Weighted clusters for the transverse-field Ising antiferromagnet on an eight-coordinated tetragonal net, J = (0.5, 0.5, 1), h = 2.5

Spins 1/2 with Pauli matrices X, Y, Z sit on an infinite eight-coordinated tetragonal net. Its 3D cell has four sites (A1 to A4), and A4(1,0,1) is A4 shifted by (1,0,1) cells. Each cell's 16 bonds form three symmetry classes:
class 1, J₁ = 0.5: A1–A4(1,0,1), A1–A4(0,−1,1), A2–A3, A2–A3(1,−1,0) (making chains)
class 2, J₂ = 0.5: A1–A2, A1–A2(1,0,0), A1–A2(0,−1,0), A1–A2(1,−1,0), A3–A4, A3–A4(−1,0,0), A3–A4(0,1,0), A3–A4(−1,1,0) (making sheets)
class 3, J₃ = 1: A1–A1(1,1,0), A2–A2(1,−1,0), A3–A3(1,−1,0), A4–A4(1,1,0) (making chains)
H = Σ J ZᵢZⱼ − h Σ Xᵢ counts each bond once, with h = 2.5. Bound the ground-state energy per site, e.

Bounds are rounded outwards (lower ones down, upper ones up). Unless stated otherwise, gaps and percentages come from the printed numbers.

Let z₁, z₂, z₃ be the means of ⟨ZZ⟩ over each class and x that of ⟨X⟩ over the sites. Then e = 0.5 z₁ + z₂ + z₃ − 2.5 x. A site's X term anticommutes with its half of its bonds, of norm 2.5. Their squares add, so e ≥ −√(2.5² + 2.5²) ≥ −3.5356.

Any state bounds e from above. These repeat a unit along the given cell vectors, perhaps with commuting or disjoint gates on top, so that interval arithmetic can evaluate them on the infinite lattice.
optimized unit | repeated by | e ≤
four unentangled spins | (1,0,0) (0,1,0) (0,0,1) | −2.5 + 10⁻⁶
four spins with 16 commuting gates exp(−iθSᶻSᶻ), one a bond, in local axes | (1,0,0) (0,1,0) (0,0,1) | −2.6430
two 12-site clusters | (2,0,0) (0,3,0) (0,0,1) | −2.5980
two 10-site clusters joined by three 4-site and two 3-site gates | (2,−1,0) (1,2,0) (1,0,1) | −2.6258

For Anderson's cluster bound, spread one cell's total couplings, 2 for z₁, 4 for z₂, 4 for z₃ and −10 for x, over the matching terms in a cluster, to make an operator W. Averaged over its symmetry copies, ⟨W⟩ = 4e in the ground state, so e ≥ λ/4 for its lowest eigenvalue λ. The weights can be tuned, and other terms added with weights that cancel over equivalent places, since neither changes that average. These are five of 38 clusters tried with tuned weights, each the best trade-off of bound and simplicity in its size range, except IV, picked as a weaker contrast:
I, a class-1 bond with four of its twelve neighbours: A1, A4(1,0,1), A1(1,1,0), A4(0,−1,1), A2(1,0,0), A3(1,−1,1)
II, A1 with six of its eight neighbours and one further site: A1, A4(1,0,1), A4(0,−1,1), A3(1,−1,1), A1(1,1,0), A1(−1,−1,0), A2(1,0,0), A2(0,−1,0)
III, A1 with its eight neighbours and one further site: A1, A4(1,0,1), A4(0,−1,1), A3(1,−1,1), A1(1,1,0), A1(−1,−1,0), A2(1,0,0), A2(0,−1,0), A2, A2(1,−1,0)
IV, a class-3 bond with seven of its twelve neighbours and two further sites: A1, A1(1,1,0), A4(1,0,1), A4(0,−1,1), A4(2,1,1), A2, A2(2,0,0), A2(1,1,0), A2(1,−1,0), A1(1,0,0), A1(0,1,0)
V, A1 with its eight neighbours and three further sites: A1, A4(1,0,1), A4(0,−1,1), A3(1,−1,1), A1(1,1,0), A1(−1,−1,0), A2(1,0,0), A2(0,−1,0), A2, A2(1,−1,0), A4(2,1,1), A4(−1,−2,1)

The table has certified lower bounds on e, with the number of free weights in brackets. The gap is from a row's best bound to the best trial state's energy, relative to that energy's magnitude, 2.6430.
cluster | sites | bonds by class | equal weights | tuned weights | added pair terms | added three-site terms | gap | seconds
I | 6 | 3+4+2 | −2.8591 | −2.8008 (4) | −2.7944 (8) | −2.7943 (19) | 5.7% | 0.3
II | 8 | 4+6+3 | −2.8331 | −2.7350 (8) | −2.7145 (22) | −2.7142 (92) | 2.7% | 2
III | 10 | 4+8+4 | −2.8250 | −2.7148 (11) | −2.6899 (29) | −2.6896 (104) | 1.8% | 20
IV | 11 | 4+8+5 | −2.8547 | −2.7803 (8) | −2.7502 (25) | −2.7493 (67) | 4.0% | 21
V | 12 | 6+8+6 | −2.8040 | −2.7078 (14) | −2.6853 (48) | not run | 1.6% | 13
On V, tuned weights close 60% of the gap from −2.8040 and added pair terms 14%. The 10 sites of III beat the 11 of IV by 0.0597.

Number the sites of V from 1 to 12. Each row's terms share its weight evenly.
for | terms | equal weight | mean in a ground state of that W | tuned weight
z₁ | 1–2, 1–3 | 2/3 | −0.124 | 1.27
z₁ | 2–5, 3–6 | 2/3 | −0.043 | 0.57
z₁ | 5–11, 6–12 | 2/3 | −0.141 | 0.16
z₂ | 1–7, 1–8 | 1 | −0.179 | 1.51
z₂ | 1–9, 1–10 | 1 | −0.179 | 1.41
z₂ | 2–4, 3–4 | 1 | −0.175 | 0.26
z₂ | 5–7, 6–8 | 1 | −0.151 | 0.82
z₃ | 1–5, 1–6 | 4/3 | −0.301 | 3.03
z₃ | 2–3 | 2/3 | −0.276 | 0.42
z₃ | 2–11, 3–12 | 4/3 | −0.366 | 0.28
z₃ | 9–10 | 2/3 | −0.274 | 0.27
x | 1 | −5/6 | 0.804 | −6.27
x | 2, 3 | −5/3 | 0.854 | −1.37
x | 4 | −5/6 | 0.953 | −0.07
x | 5, 6 | −5/3 | 0.911 | −1.6
x | 7, 8 | −5/3 | 0.957 | −0.21
x | 9, 10 | −5/3 | 0.929 | −0.48
x | 11, 12 | −5/3 | 0.912 | 0
Equal weights let x be 0.804 on site 1 but 0.957 on the equivalent site 7. Tuning gives these two terms the weights −6.3 and −0.11, and both means become 0.919 in a mixture of the tuned W's lowest states. With these rounded weights, interval Cholesky factorization proves W ≥ −10.8313, so e ≥ −2.7079. The table's −2.7078 comes from a separate certificate, with the weights tuned to seven decimals.

That optimum still tells apart operators that the lattice makes equivalent. Added terms equalize the sets (a), (b) and (c) in turn, each the best of up to four tried, using seven of the 34 further free weights.
set | added terms | mean just before its turn | weight
(a) | Y₁Y₇, Y₁Y₈ | 0.093 | −0.225
(a) | Y₁Y₉, Y₁Y₁₀ | 0.090 | −0.574
(a) | Y₂Y₄, Y₃Y₄ | 0.112 | 0.419
(a) | Y₅Y₇, Y₆Y₈ | 0.225 | 0.38
(b) | Y₁Y₅, Y₁Y₆ | 0.182 | −0.785
(b) | Y₂Y₃ | 0.197 | 0.667
(b) | Y₂Y₁₁, Y₃Y₁₂ | 0.177 | −0.017
(b) | Y₉Y₁₀ | 0.302 | 0.135
(c) | Z₁Z₁₁, Z₁Z₁₂ | 0.039 | −0.184
(c) | Z₃Z₅, Z₂Z₆ | 0.148 | 0.184
The 18 earlier weights are now 1.656, 0.313, 0.031, 1.34, 0.864, 1.057, 0.739, 2.334, 1.318, 0.108, 0.24, −6.508, −2.145, −0.21, −0.614, −0.241, −0.282, 0. With this rounding, W ≥ −10.7525, so e ≥ −2.6882, a gain of 0.0197. With unrounded weights, the three steps bring 73%, 13% and 14% of the gain. The table's −2.6853 comes from a separate certificate, with all 48 free weights tuned to seven decimals.

The best lower bound is the table's entry for V with added pair terms, whose certificate isn't printed. So −2.6853 ≤ e ≤ −2.6430, which is 0.1430 to 0.1853 below the unentangled state's −2.5. Diagonalizing 16 sites with periods (2,0,0) (1,−2,0) (0,0,1) gives an uncertified −2.6374, which the upper bound rules out for the infinite lattice.
uncertified mean | optimum of cluster V | best trial state | difference × coefficient in e
z₁ | −0.0728 | −0.0526 | 0.0101
z₂ | −0.1092 | −0.0679 | 0.0413
z₃ | −0.2244 | −0.1618 | 0.0626
x | 0.9261 | 0.9548 | −0.0718
The last column adds up to 0.0422, which differs from cluster V's gap of 0.0423 owing to rounding.

Retuning cluster III, without added terms, at other values of h gives these bounds, beside its uncertified means:
h | e ≥ | z₁ | z₂ | z₃ | x
1 | −1.4536 | −0.16 | −0.20 | −0.46 | 0.72
1.5 | −1.8397 | −0.14 | −0.19 | −0.36 | 0.82
2 | −2.2655 | −0.12 | −0.16 | −0.29 | 0.88
3 | −3.1786 | −0.09 | −0.12 | −0.20 | 0.94
3.5 | −3.6519 | −0.08 | −0.10 | −0.17 | 0.95
4.5 | −4.6158 | −0.06 | −0.08 | −0.13 | 0.97
Used as a trial state at another h, the original ground state has energy e + (−x)(h − 2.5), which can't be below that row's bound. Since e ≤ −2.6430, h = 4.5 gives x ≤ (−4.6158 + 2.6430)/(−2) ≤ 0.987 and h = 1.5 gives x ≥ (−1.8397 + 2.6430)/1 ≥ 0.803.